Certified correlations of the spin-½ compass sawtooth chain

Each cell n ∈ ℤ has spins aₙ and bₙ of length ½ (ħ = 1), and

H = Σₙ [aˣₙbˣₙ + bˣₙaˣₙ₊₁ − 0.75 aᶻₙaᶻₙ₊₁].

Bound the mean of O = aʸₙbʸₙ, averaged over n, in every ground state, and then other correlations.

Bounds are rounded outwards (lower ones down, upper ones up). Widths come from the printed bounds.

The spectrum of O runs from −0.25 to 0.25. A matrix-product state of bond dimension χ = 16 has energy at most U = −0.51773 per cell. A ground state of H is a trial state for H + tΣₙO, so if that operator's energy is at least L(t), then t⟨O⟩ ≥ L(t) − U.

For t = 0.25, that operator is the sum of the translates of

K = 0.2 aˣ₁bˣ₁ + 0.8 aˣ₂bˣ₂ + 0.9 bˣ₁aˣ₂ + 0.1 bˣ₂aˣ₃ − 0.4 aᶻ₁aᶻ₂ − 0.35 aᶻ₂aᶻ₃ + 0.1 aʸ₁bʸ₁ + 0.15 aʸ₂bʸ₂.

The sectors of K begin at −0.5252 for even parity under Π(−1)^(s − m) and −0.5252 for odd. So ⟨O⟩ ≥ (−0.526 + 0.51773)/0.25 ≥ −0.034.

For t = −0.25, take

K = 0.2 aˣ₁bˣ₁ + 0.8 aˣ₂bˣ₂ + 0.9 bˣ₁aˣ₂ + 0.1 bˣ₂aˣ₃ − 0.4 aᶻ₁aᶻ₂ − 0.35 aᶻ₂aᶻ₃ − 0.1 aʸ₁bʸ₁ − 0.15 aʸ₂bʸ₂.

The sectors of K begin at −0.5252 for even parity and −0.5252 for odd. So ⟨O⟩ ≤ (−0.526 + 0.51773)/(−0.25) ≤ 0.034.

Averaged over translations, any state's density matrix on the consecutive sites a₁, b₁, a₂, b₂, a₃, b₃, a₄, b₄ (written a₁…b₄) has equal marginals on its first and last six spins. Minimizing the energy over all such matrices, at round values of t picked with hindsight from the optimization below, gives:

t | L(t) | ⟨O⟩
−0.2 | −0.5210 | ≤ 0.017
−0.1 | −0.5191 | ≤ 0.014
−0.05 | −0.5187 | ≤ 0.020
0.05 | −0.5187 | ≥ −0.020
0.1 | −0.5191 | ≥ −0.014
0.2 | −0.5210 | ≥ −0.017

With t optimized for each side, and shown rounded, the interval closes as follows. Each row rests on separate certificates, which are not printed. Widths are fractions of the operator's spectral range.

best cluster tried of each length, by L(0) | L(0) | best t (lower, upper) | ⟨O⟩ | width | time
a₁b₁a₂ | −0.53401 | 0.392, −0.392 | −0.086 to 0.086 | 34% | 0.04 s
a₁…b₂ | −0.53401 | 0.392, −0.392 | −0.086 to 0.086 | 34% | 0.05 s
a₁…a₃ | −0.5209 | 0.207, −0.207 | −0.029 to 0.029 | 12% | 0.07 s
a₁…b₃ | −0.5209 | 0.207, −0.207 | −0.029 to 0.029 | 12% | 0.1 s
a₁…a₄ | −0.51847 | 0.109, −0.109 | −0.014 to 0.014 | 5.6% | 0.4 s
a₁…b₄ | −0.51847 | 0.109, −0.109 | −0.014 to 0.014 | 5.6% | 4 s

Without any U, a₁…b₄ allows −0.25 to 0.25; with U = −0.49999 (χ = 1), −0.070 to 0.070.

The same method bounds other means. The last two columns, from the density matrix that gives L(0) and from the trial state, are uncertified.

operator | spectral range | proved on a₁…b₄ | width | at L(0) | trial state
aˣₙbˣₙ | 0.5 | −0.2436 to −0.2354 | 1.6% | −0.2399 | −0.2410
aᶻₙaᶻₙ₊₁ | 0.5 | 0.040 to 0.063 | 4.6% | 0.051 | 0.048
aᶻₙbᶻₙ | 0.5 | −0.015 to 0.015 | 6.0% | 0.000 | 0.000
aʸₙbʸₙ | 0.5 | −0.014 to 0.014 | 5.6% | 0.000 | 0.000
aˣₙaˣₙ₊₁ | 0.5 | 0.2343 to 0.2435 | 1.8% | 0.2395 | 0.2407
aʸₙaʸₙ₊₁ | 0.5 | −0.054 to −0.036 | 3.6% | −0.045 | −0.044
bˣₙbˣₙ₊₁ | 0.5 | 0.2488 to 0.25 | 0.24% | 0.2500 | 0.2500
aˣₙaˣₙ₊₂ | 0.5 | 0.223 to 0.238 | 3.0% | 0.231 | 0.232
aᶻₙaᶻₙ₊₂ | 0.5 | 0.010 to 0.042 | 6.4% | 0.027 | 0.014

The signs of ⟨aᶻₙbᶻₙ⟩ and ⟨aʸₙbʸₙ⟩ stay open.